Proving Temple's hypothesis for ¹A′ and ³A′ in LiH₂³⁺ (isosceles triangle with apex angle 120°, R = 1.25 bohr)

Two electrons move in the continuum around fixed nuclei: Li and H(2) are each a distance R from H(1), at an angle of 120°, where R = 1.25. In atomic units Ĥ = h₁ + h₂ + 1/r₁₂, with h = −∇²/2 − 3/r_Li − 1/r_H(1) − 1/r_H(2). Energies omit the nuclear repulsion, 1/1.25 + 3/1.25 + 3/2.165 ≈ 4.586. The point group is Cs, with Li at (0.66, 0, 0), H(1) at (−0.52, −0.41, 0) and H(2) at (−1.46, 0.41, 0). In each of the sectors ¹A′ (totally symmetric) and ³A′, the levels are E₀ ≤ E₁ ≤ …, with each multiplet counted once. How much repulsion must a bound on E₁ keep for Temple's inequality to bound E₀?

Bounds are rounded outwards (lower ones and ρ down, upper ones up). Gaps and widths come from the printed numbers, and the gaps are rounded up.

For a normalized ψ of K symmetrized correlated Gaussians, λ = ⟨Ĥ⟩ is an upper bound and r = (Ĥ − λ)ψ is the residual. If λ < ρ ≤ E₁, then (Ĥ − E₀)(Ĥ − ρ) ≥ 0, which gives Temple's E₀ ≥ λ − ‖r‖²/(ρ − λ). Even with half its kinetic energy, h is certified to stay above −11. So with T the electrons' kinetic energy and any s > 0, Ĥ + c ≥ (T + s)/2 for c = 22 + s/2. Dividing the product by Ĥ + c discounts the residual's short wavelengths, and gives the weighted bound E₀ ≥ λ − μ(ρ + c)/(ρ − λ) for a certified μ ≥ 2⟨r|(T + s)⁻¹|r⟩. Both norms are rounded up far enough to cover the rounding of λ.

The states of h below −0.63 are counted by the eigenvalues above 1 of its Birman–Schwinger kernel. Expanding that in 1950 Sturmians, with a bound on the rest, shows that eigenvalue number 30 is at most 0.973, so there are only 29: 19×a′ + 10×a″. Gaussian orbitals |i⟩ approximate those, and 8×a′ + 3×a″ more, marked °, allow for correlation. Bounds on their residuals prove h ≥ Σ eᵢ|i⟩⟨i| − 0.63(1 − P), where P projects on all 40. These are the main ones used below, with their radius about the centre of charge, their mean inverse distance from each kind of centre (which shows where they sit) and their e:

orbital | √⟨r²⟩ | ⟨1/r_Li⟩ | ⟨1/r_H(1)⟩ | ⟨1/r_H(2)⟩ | e
1a′ | 0.844 | 2.98 | 0.84 | 0.47 | −5.792
2a′ | 1.24 | 0.86 | 1.41 | 0.95 | −3.077
3a′ | 1.56 | 0.79 | 0.78 | 0.63 | −2.266
4a′ | 2.1 | 0.80 | 0.53 | 0.40 | −1.917
5a′ | 2.0 | 0.70 | 0.65 | 0.93 | −1.747
7a′ | 2.8 | 0.46 | 0.54 | 0.44 | −1.327
9a′ | 3.4 | 0.41 | 0.40 | 0.34 | −1.116
25a′° | 2.4 | 1.09 | 1.37 | 0.93 | −0.018
27a′° | 1.2 | 2.27 | 1.67 | 0.63 | 1.464

Without repulsion a configuration has its bare energy, the sum of its e. A state with an electron outside P is only known to lie above −5.792 − 0.63 = −6.422, a ceiling on every bound from these orbitals. Bazley's projection restores part of the repulsion: by Cauchy–Schwarz, 1/r₁₂ is at least the operator that is (Q r₁₂ Q)⁻¹ on a set Q of configurations and 0 elsewhere, so that replacement lowers every level. A bound is set either by an eigenvalue of the matrix inside Q or by something left outside. Q starts from the lowest two configurations. Each later step adds the lowest one outside if that holds the bound down, and otherwise the one that gains most at that step. The first few give a certificate: with their bare energies D on a diagonal and a rounded matrix M ≥ Q r₁₂ Q, completing squares in D + M⁻¹ − x leaves as many negative ones as there are eigenvalues below x. That is done with the exact M⁻¹ and shown rounded, without terms under 0.0005, and rounding M and x can leave it a little below the table's row for the same configurations. The conclusions use each table's last row, and not these short certificates. Each table also shows how far below λ the two bounds on E₀ fall with that ρ, rounded up.

¹A′ has 27·28/2 (a′⊗a′) + 13·14/2 (a″⊗a″) = 469 configurations. With K = 256 (50 s), λ = −9.8751714, ‖r‖² = 0.296, s = 5, c = 24.5 and μ = 2.01×10⁻⁶.

added to Q | its bare energy | ρ set by | ρ | ρ − λ | Temple gap | weighted gap
nothing |  | 1a′ 2a′ | −8.869 | 1.0061714 | 0.295 | 0.0000313
(1a′)² | −5.792 − 5.792 = −11.584 | 1a′ 2a′ | −8.869 | 1.0061714 | 0.295 | 0.0000313
1a′ 2a′ | −5.792 − 3.077 = −8.869 | Q's matrix | −8.194 | 1.6811714 | 0.177 | 0.0000195
1a′ 5a′ | −5.792 − 1.747 = −7.539 | Q's matrix | −8.173 | 1.7021714 | 0.174 | 0.0000193
1a′ 27a′° | −5.792 + 1.464 = −4.328 | Q's matrix | −8.166 | 1.7091714 | 0.174 | 0.0000193
1a′ 7a′ | −5.792 − 1.327 = −7.119 | Q's matrix | −8.159 | 1.7161714 | 0.173 | 0.0000192
1a′ 25a′° | −5.792 − 0.018 = −5.810 | Q's matrix | −8.154 | 1.7211714 | 0.172 | 0.0000191
all 469 |  | Q's matrix | −8.098 | 1.7771714 | 0.167 | 0.0000186

Dropping the repulsion already gives ρ > λ. For the first three, with x = −8.174:

rows of M | rows of M⁻¹, to four decimals | diagonal of D + M⁻¹ − x
0.738  −0.161  −0.106 | 1.4066  0.1711  0.0994 | −2.0034
−0.161  1.541  −0.374 | 0.1711  0.6984  0.1304 | 0.0034
−0.106  −0.374  2.143 | 0.0994  0.1304  0.4943 | 1.1293

The quadratic form is about −2.003(v₁ − 0.085v₂ − 0.050v₃)² + 1.134(v₃ + 0.122v₂)² + 0.0011v₂². Outside Q nothing is below 1a′ 3a′ at −8.058, so E₁ ≥ −8.174, against the table's −8.173.

³A′ has 27·26/2 (a′⊗a′) + 13·12/2 (a″⊗a″) = 429 configurations. With K = 256 (49 s), λ = −8.189912, ‖r‖² = 0.348, s = 5, c = 24.5 and μ = 7.20×10⁻⁶.

added to Q | its bare energy | ρ set by | ρ | ρ − λ | Temple gap | weighted gap
nothing |  | 1a′ 3a′ | −8.058 | 0.131912 | 2.64 | 0.000898
1a′ 2a′ | −5.792 − 3.077 = −8.869 | 1a′ 3a′ | −8.058 | 0.131912 | 2.64 | 0.000898
1a′ 3a′ | −5.792 − 2.266 = −8.058 | 1a′ 4a′ | −7.709 | 0.480912 | 0.724 | 0.000252
1a′ 4a′ | −5.792 − 1.917 = −7.709 | 1a′ 5a′ | −7.539 | 0.650912 | 0.535 | 0.000188
1a′ 5a′ | −5.792 − 1.747 = −7.539 | Q's matrix | −7.457 | 0.732912 | 0.475 | 0.000168
1a′ 9a′ | −5.792 − 1.116 = −6.908 | Q's matrix | −7.447 | 0.742912 | 0.469 | 0.000166
3a′ 4a′ | −2.266 − 1.917 = −4.183 | Q's matrix | −7.443 | 0.746912 | 0.466 | 0.000165
all 429 |  | Q's matrix | −7.403 | 0.786912 | 0.443 | 0.000157

Dropping the repulsion already gives ρ > λ. For the first three, with x = −7.457:

rows of M | rows of M⁻¹, to four decimals | diagonal of D + M⁻¹ − x
1.651  −0.118  −0.180 | 0.6150  0.0407  0.0589 | −0.7970
−0.118  1.675  0.074 | 0.0407  0.6008  −0.0203 | −0.0002
−0.180  0.074  1.829 | 0.0589  −0.0203  0.5534 | 0.3014

The quadratic form is about −0.797(v₁ − 0.051v₂ − 0.074v₃)² + 0.306(v₃ − 0.057v₂)² + 0.0009v₂². Outside Q nothing is below 1a′ 5a′ at −7.539, so E₁ ≥ −7.539.

Below, E₀ is enclosed by λ and the smallest gap. Separate Ritz calculations bound E₁ from above. The width of E₀'s enclosure is given relative to the ionization energy (the ion's ground energy, from a separate trial function, less this level's upper bound: −5.784 + 9.875 = 4.091 for ¹A′, −5.784 + 8.189 = 2.405 for ³A′).

sector | leading configurations of E₀ → E₁ (uncertified) | E₀ | width | E₁ | E₁ − E₀
¹A′ | (1a′)² (96%) → 1a′ 2a′ (91%) | [−9.8751900, −9.8751714] | 0.00045% | [−8.098, −8.056] | [1.777, 1.820]
³A′ | 1a′ 2a′ (97%) → 1a′ 3a′ (94%) | [−8.190069, −8.189912] | 0.0065% | [−7.403, −7.384] | [0.786, 0.807]

The second Ritz value of ψ's Gaussians, −8.052 in ¹A′ and −7.339 in ³A′, is above E₁ and would be a false ρ. The lowest triplet is ³A′, as the same methods give ³A″ ≥ −7.299.